Spectral gap of a quantum graph with eleven vertices and 19 wires

The wires are AF, BC, DF, EG, FJ, HJ, IJ of length 1; AB, CD, FK of length 2; AJ, BE, CF, DI, EK, GH, GI, HK, IK of length 3. The Hamiltonian is −d²/dx², with ψ continuous and outgoing slopes that add up to zero at each vertex, so λ₁ = 0. Bound the gap λ₂. Then enclose the next levels.

Bounds are rounded outwards (lower ones down, upper ones up). Percentages and ratios come from the printed bounds.

No single cut disconnects the graph, so rearrangement compares it with a ring of the same length 40: λ₂ ≥ π²/400 ≥ 0.0246.

From above, take ψ linear on each wire, with A = 7, B = 8, C = 10, D = 7, E = −7, F = 5, G = −9, H = −5, I = −2, J = 0, K = −5.

wire | ℓ | ∫ψ′² | ∫ψ | ∫ψ²
AB | 2 | 1/2 | 15 | 338/3
AF | 1 | 4 | 6 | 109/3
AJ | 3 | 49/3 | 21/2 | 49
BC | 1 | 4 | 9 | 244/3
BE | 3 | 75 | 3/2 | 57
CD | 2 | 9/2 | 17 | 146
CF | 3 | 25/3 | 45/2 | 175
DF | 1 | 4 | 6 | 109/3
DI | 3 | 27 | 15/2 | 39
EG | 1 | 4 | −8 | 193/3
EK | 3 | 4/3 | −18 | 109
FJ | 1 | 25 | 5/2 | 25/3
FK | 2 | 50 | 0 | 50/3
GH | 3 | 16/3 | −21 | 151
GI | 3 | 49/3 | −33/2 | 103
HJ | 1 | 25 | −5/2 | 25/3
HK | 3 | 0 | −15 | 75
IJ | 1 | 4 | −1 | 4/3
IK | 3 | 3 | −21/2 | 39
all | 40 | 833/3 | 5 | 3926/3

With its mean removed, λ₂ ≤ (833/3)/(3926/3 − 5²/40) = 6664/31393 ≤ 0.2123.

On all such functions, ∫ψ′² − 0.21∫ψ² has the diagonal (1.413, 1.413, 1.413, 1.413, 1.177, 3.273, 1.177, 1.177, 1.3, 2.913, 0.73) and the off-diagonals −1.035 for ℓ = 1, −0.57 for ℓ = 2 and −0.4383 for ℓ = 3. Of its pivots 1.41, 1.18, 0.508, 0.774, 0.486, −10.7, 0.404, 0.701, 1.11, 2.15, 0.086, one is negative, so these functions' gap exceeds 0.21. The rest of a general ψ vanishes at the vertices, adds its energy without a cross term, and costs at least π²/9. By Cauchy–Schwarz, 1/λ₂ ≤ 1/0.21 + 9/π², so λ₂ ≥ 0.1762. Dividing the wires into equal elements, the same two arguments give:

length | nodes | lower | upper | width/upper | time
1 | 32 | 0.1901 | 0.1939 | 2.0% | 3 ms
1/2 | 72 | 0.19061 | 0.19155 | 0.49% | 6 ms
1/4 | 152 | 0.19074 | 0.19098 | 0.13% | 20 ms
1/8 | 312 | 0.190772 | 0.190830 | 0.030% | 80 ms

On a wire of length ℓ, a solution of energy k² is fixed by its end values, which allows an exact count. The number of levels below k² is Σ⌊kℓ/π⌋ plus the number of negative Gaussian pivots of the vertex matrix with diagonal Σ cot kℓ and off-diagonals −1/sin kℓ.

Here every kℓ is below π, so only the pivots count.

k | pivots, A to K | count
0.43678 | 3.25, 2.72, 1.19, 1.82, 1.07, −24.0, 0.929, 1.52, 2.50, 4.99, 0.00081 | 1
0.43679 | 3.25, 2.72, 1.19, 1.82, 1.07, −24.0, 0.929, 1.52, 2.49, 4.99, −0.00044 | 2

The count alone gives 0.1907767 ≤ λ₂ ≤ 0.1907856, and its lower bound is 7.8 times the first one.

The same count encloses the next levels, here beside Friedlander's lower bound (nπ/80)² and the levels ((n − 1)π/40)² of an interval, which are no bound in general.

n | Friedlander | interval | lower | upper
3 | 0.0138 | 0.0247 | 0.2771 | 0.2773
4 | 0.0246 | 0.0555 | 0.3802 | 0.3804
5 | 0.0385 | 0.0987 | 0.4245 | 0.4246
6 | 0.0555 | 0.154 | 0.5364 | 0.5365
7 | 0.0755 | 0.222 | 0.7335 | 0.7336
8 | 0.0986 | 0.302 | 0.7668 | 0.7669
9 | 0.124 | 0.395 | 1.040 | 1.041
10 | 0.154 | 0.500 | 1.096 | 1.097
11 | 0.186 | 0.617 | 1.195 | 1.197
12 | 0.222 | 0.746 | 1.363 | 1.364